Ground-state conditions on ⟨Z⟩ for the spin-1/2 anisotropic XY model in a field on a bond-depleted simple cubic lattice, J = (1, 1, 1), η = 0.25, h = 1

Spins 1/2 with Pauli matrices X, Y, Z sit on an infinite simple cubic lattice with 1/3 of its bonds removed. Its 3D cell has eight sites (A1 to A4, B1, B2, C1, C2), and A2(1,0,0) is A2 shifted by (1,0,0) cells. Each cell's 16 bonds form three symmetry classes:
class 1, J₁ = 1: A1–A2, A1–A2(1,0,0), A1–A2(0,1,0), A1–A2(1,1,0), A3–A4, A3–A4(1,0,0), A3–A4(0,1,0), A3–A4(1,1,0) (making sheets)
class 2, J₂ = 1: B1–C1, B1–C1(−1,−1,0), B2–C2, B2–C2(−1,1,0) (making chains)
class 3, J₃ = 1: A1–B1, A2–B2, A3–B1, A4–B2(0,0,1) (making three-site paths)
H = Σ J (XᵢXⱼ + η YᵢYⱼ) − h Σ Zᵢ counts each bond once, with η = 0.25 and h = 1. Bound m(A), the mean of ⟨Z⟩ over the A sites, from both sides, for every periodic state that has the least energy per site, e.

Bounds and ranges are rounded outwards (lower ends down, upper ends up). Widths and percentages come from the printed numbers.

Let x₁, x₂, x₃ be the means of ⟨XX⟩ over each class, y₁, y₂, y₃ those of ⟨YY⟩ over each class and m(A), m(B), m(C) those of ⟨Z⟩ over each letter's sites. Then e = x₁ + 0.5 x₂ + 0.5 x₃ + 0.25 y₁ + 0.125 y₂ + 0.125 y₃ − 0.5 m(A) − 0.25 m(B) − 0.25 m(C). A ground state is stationary, ⟨[H, O]⟩ = 0 for any local O. It is also stable, ⟨P†[H, P]⟩ ≥ 0, as no local operator P can lower its energy (Bratteli–Kishimoto–Robinson). Both conditions are linear in the state, so they survive averaging over symmetries.

Call A1 site 0 and its neighbours A2, A2(1,0,0), A2(0,1,0), A2(1,1,0), B1 sites 1 to 5. Then
  [H, X₀]/2i = −Y₀ − 0.25 Z₀Y₁ − 0.25 Z₀Y₂ − 0.25 Z₀Y₃ − 0.25 Z₀Y₄ − 0.25 Z₀Y₅
  [H, Y₀]/2i = X₀ + Z₀X₁ + Z₀X₂ + Z₀X₃ + Z₀X₄ + Z₀X₅
For P = aX₀ + ibY₀, stability reads a²(m(A) − y₁ − 0.25 y₃) + 2ab(−1) + b²(m(A) − 4x₁ − x₃) ≥ 0 for all real a and b. In particular a = ±b gives 2m(A) − y₁ − 0.25 y₃ − 4x₁ − x₃ − 2 ≥ 0 and 2m(A) − y₁ − 0.25 y₃ − 4x₁ − x₃ + 2 ≥ 0.
Stationarity of Y₀X₁, with equivalent strings merged and A1(−1,0,0) as site 6, A1(−1,−1,0) as site 8 and B2 as site 9, is
  0.75 m(A) + x₁ − y₁ − 0.5 ⟨Y₀Z₁Y₆⟩ − 0.25 ⟨Y₀Z₁Y₈⟩ − 0.25 ⟨Y₀Z₁Y₉⟩ + 2⟨Z₀X₁X₂⟩ + ⟨Z₀X₁X₄⟩ + ⟨Z₀X₁X₅⟩ = 0.

Any state bounds e from above. These repeat a unit along the given cell vectors, perhaps with commuting or disjoint gates on top, so that interval arithmetic can evaluate them on the infinite lattice.
optimized unit | repeated by | e ≤
eight unentangled spins | (1,0,0) (0,1,0) (0,0,1) | −2.1417
eight spins with 16 commuting gates exp(−iθSᶻSᶻ), one a bond, in local axes | (1,0,0) (0,1,0) (0,0,1) | −2.1469
one 16-site cluster | (1,1,0) (1,−1,0) (0,0,1) | −2.1447
one 16-site cluster joined by three 4-site and two 2-site gates | (1,1,0) (1,−1,0) (0,0,1) | −2.1467

The matrix ⟨P†Q⟩ over any list of operators is positive semidefinite in every state. A ground state averaged over symmetries keeps its energy, so entries can be equated under translations and 16 point operations, and many vanish or coincide by spin symmetries and time reversal. Optimizing over the remaining entries, or moments, is a semidefinite program, whose dual certificate is verified in interval arithmetic. Lists are centred on A1, B1 and C1, with 1 included, and reach is the sum of an operator's sites' distances from the centre, in bonds. This positivity uses X, Y, Z to reach 2 (63+45+27); H's own bond strings to reach 3 (48+28+16); other Pauli strings on bonds to reach 1 (35+28+14). Stability uses X, Y, Z to reach 1 (18+15+9); bond strings to reach 1 (45+36+18). The equations come from those short products O of two listed operators whose commutator needs no new moment. Each row minimizes and maximizes m(A), and also e where no trial energy is assumed.
row | constraints | moments | equations | m(A) | width, of the possible 2 | e | seconds for m(A)
1 | positivity, and e at most the unentangled state's | 834 | 0 | 0.117 to 0.275 | 7.9% | ≥ −2.1491 | 2
2 | positivity, and e at most the best trial state's | 834 | 0 | 0.152 to 0.238 | 4.3% | ≥ −2.1491 | 2
3 | positivity and stationarity, with no trial state | 834 | 18 | −0.928 to 0.928 | 93% | −2.1490 to 2.1490 | 1
4 | row 3, and stability for P on one site | 834 | 18 | −0.248 to 0.927 | 59% | −2.1490 to −1.0005 | 2
5 | row 3, and stability for sums of one-site operators | 834 | 18 | −0.033 to 0.889 | 46% | −2.1490 to −1.0153 | 2
6 | row 5, with bond strings in those sums | 1131 | 57 | 0.044 to 0.871 | 41% | −2.1490 to −1.0811 | 4
7 | row 6 without stationarity | 1131 | 0 | −0.001 to 0.886 | 44% | −2.1491 to −1.0503 | 3
8 | row 6, and e at most the best trial state's | 1131 | 57 | 0.183 to 0.207 | 1.2% | ≥ −2.1490 | 5
9 | row 8 with longer lists | 3051 | 57 | 0.191 to 0.199 | 0.40% | ≥ −2.1475 | 35

Row 9 takes products of spins two steps apart to reach 2 (225+144+63) for positivity. The trial energy alone (row 2) leaves a window of 0.086, stability and stationarity alone (row 6) leave 0.827, and together (row 8) they leave 0.024. With no wavefunction at all, the conditions prove e ≤ −1.0811, which is weaker than even the unentangled state.

The rows' certificates aren't printed. Row 9 gives the best lower bound on e, and a trial state the best upper one. So −2.1475 ≤ e ≤ −2.1469.
The result is 0.191 ≤ m(A) ≤ 0.199, from row 9. The unentangled state has 0.201, which is ruled out, and the best trial state has 0.195. Row 8 also bounds other symmetry-averaged means:
mean | proved range
x₁ | −0.960 to −0.949
x₂ | −0.866 to −0.841
x₃ | −0.949 to −0.935
XX on A1–B2 (2 steps apart) | 0.930 to 0.950
XX on A1–C1 (2 steps apart) | 0.851 to 0.878
XX on A1–C2(0,1,0) (3 steps apart) | −0.883 to −0.843

At other fields, row 6 needs no trial state to give:
h | m(A) | e | width of e's range, relative to its lower end
0.25 | −0.421 to 0.658 | −2.0213 to −0.4075 | 80%
0.5 | −0.266 to 0.754 | −2.0467 to −0.5785 | 72%
0.75 | −0.095 to 0.833 | −2.0893 to −0.8127 | 61%
1.25 | 0.151 to 0.891 | −2.2253 to −1.3548 | 39%
1.5 | 0.234 to 0.906 | −2.3182 to −1.6214 | 30%
2 | 0.372 to 0.929 | −2.5538 to −2.1166 | 17%